Closed-walk bounds for the Kitaev model on a bond-depleted honeycomb lattice, K = (1, 3, 3, 2)

Spins 1/2, with their three Pauli matrices Γ, sit on an infinite honeycomb lattice with 1/5 of its bonds removed. Its 2D cell has ten sites (A1 to A4, B1 to B4, C1, C2), and B4(0,−1) is B4 shifted by (0,−1) cells. Each cell's twelve bonds form four symmetry classes:
class 1, K₁ = 1: B1–B4, B2–B3 (making dimers)
class 2, K₂ = 3: A1–B1, A2–B2, A3–B4(0,−1), A4–B3(1,−1) (making dimers)
class 3, K₃ = 3: A1–C2, A2–C1, A3–C1, A4–C2 (making three-site paths)
class 4, K₄ = 2: A1–A2, A3–A4 (making dimers)
A site uses a different Γ for each of its bonds in H = Σ K ΓᵢΓⱼ. Bound the ground-state energy per site, e, without assuming a flux sector.

Bounds are rounded outwards (lower ones down, upper ones up). Gaps come from the printed bounds.

Kitaev's mapping turns H into free Majorana fermions with conserved bond signs uᵢⱼ = −uⱼᵢ = ±1. For the best signs, e = −⟨|ε|⟩/2, averaged over the eigenvalues ε of Mᵢⱼ = iKuᵢⱼ. Row sums show |ε| ≤ 8. The moments μₙ = ⟨εⁿ⟩ count closed walks, and odd loops cancel against their reverses. Let w₁ be the mean product of iu around these loops, from −1 (π flux) to 1:
w₁: A1–A2–C1–A3–A4–C2, one hexagon a cell
With ΣK² = 22 at A1, 10 at B1 and 18 at C1,
  μ₂ = 82/5
  μ₄ = 2302/5
  μ₆ = 74596/5 + (1944/5)w₁
  μ₈ = 2578654/5 + 41472w₁
  μ₁₀ = 92289292/5 + 2818800w₁

Cauchy–Schwarz gives e ≥ −√μ₂/2 ≥ −2.0249. An even polynomial that touches t = |ε| from above at 5/2 and 6 uses more:
  314100 + 76981t² − 1592t⁴ + 16t⁶ − 294780t = (2t − 5)²(t − 6)²(349 + 68t + 4t²) ≥ 0.
Averaging gives 294780⟨|ε|⟩ ≤ 5411694/5 + (31104/5)w₁, which is at most 5442798/5, at w₁ = 1. So e ≥ −907133/491300 > −1.8464.

For a trial sector, take u = 1 along each bond as listed, but −1 on A4–C2, repeated in every cell. Then w₁ = 1, and this sector has μ₄ = 2302/5 and μ₆ = 15308. Hölder's inequality gives e ≤ −√(μ₂³/μ₄)/2 ≤ −1.5476, and polynomials under |ε| of degree 8, 12, 16, 20 and 60 give −1.6845, −1.7229, −1.7286, −1.7328 and −1.7524. An uncertified band sum is −1.7551.

Any even polynomial above |ε| on [0, 8] bounds e from below once every loop is given its worst flux. A linear program picks one of each degree, and Sturm's theorem checks it. The last two columns describe the uncertified optimum.
degree | loop types | e ≥ | relative gap to −1.7524 | touches at t | w₁
2 | 0 | −2.0249 | 16% | 4.0 | –
4 | 0 | −1.9338 | 10% | 3.5, 8.0 | –
6 | 1 | −1.8460 | 5.3% | 2.4, 5.9 | 1
8 | 1 | −1.8308 | 4.5% | 2.2, 5.6, 8.0 | 1
10 | 1 | −1.7947 | 2.4% | 1.5, 4.2, 6.1 | −0.14
12 | 1 | −1.7895 | 2.1% | 1.4, 4.0, 6.0, 8.0 | 0.03
14 | 1 | −1.7786 | 1.5% | 1.1, 3.6, 5.0, 6.3 | 0.57
16 | 1 | −1.7758 | 1.3% | 1.0, 3.4, 4.8, 6.3, 8.0 | 0.54
18 | 3 | −1.7651 | 0.72% | 0.6, 2.5, 4.3, 5.9, 6.3 | 0.97
20 | 4 | −1.7640 | 0.66% | 0.6, 2.4, 4.3, 5.7, 6.3, 8.0 | 1

The best lower bound is the table's entry for degree 20, from a separate polynomial that isn't printed. So −1.7640 ≤ e ≤ −1.7524. The 0.0116 between the bounds is too wide for this energy argument to fix the sign of w₁.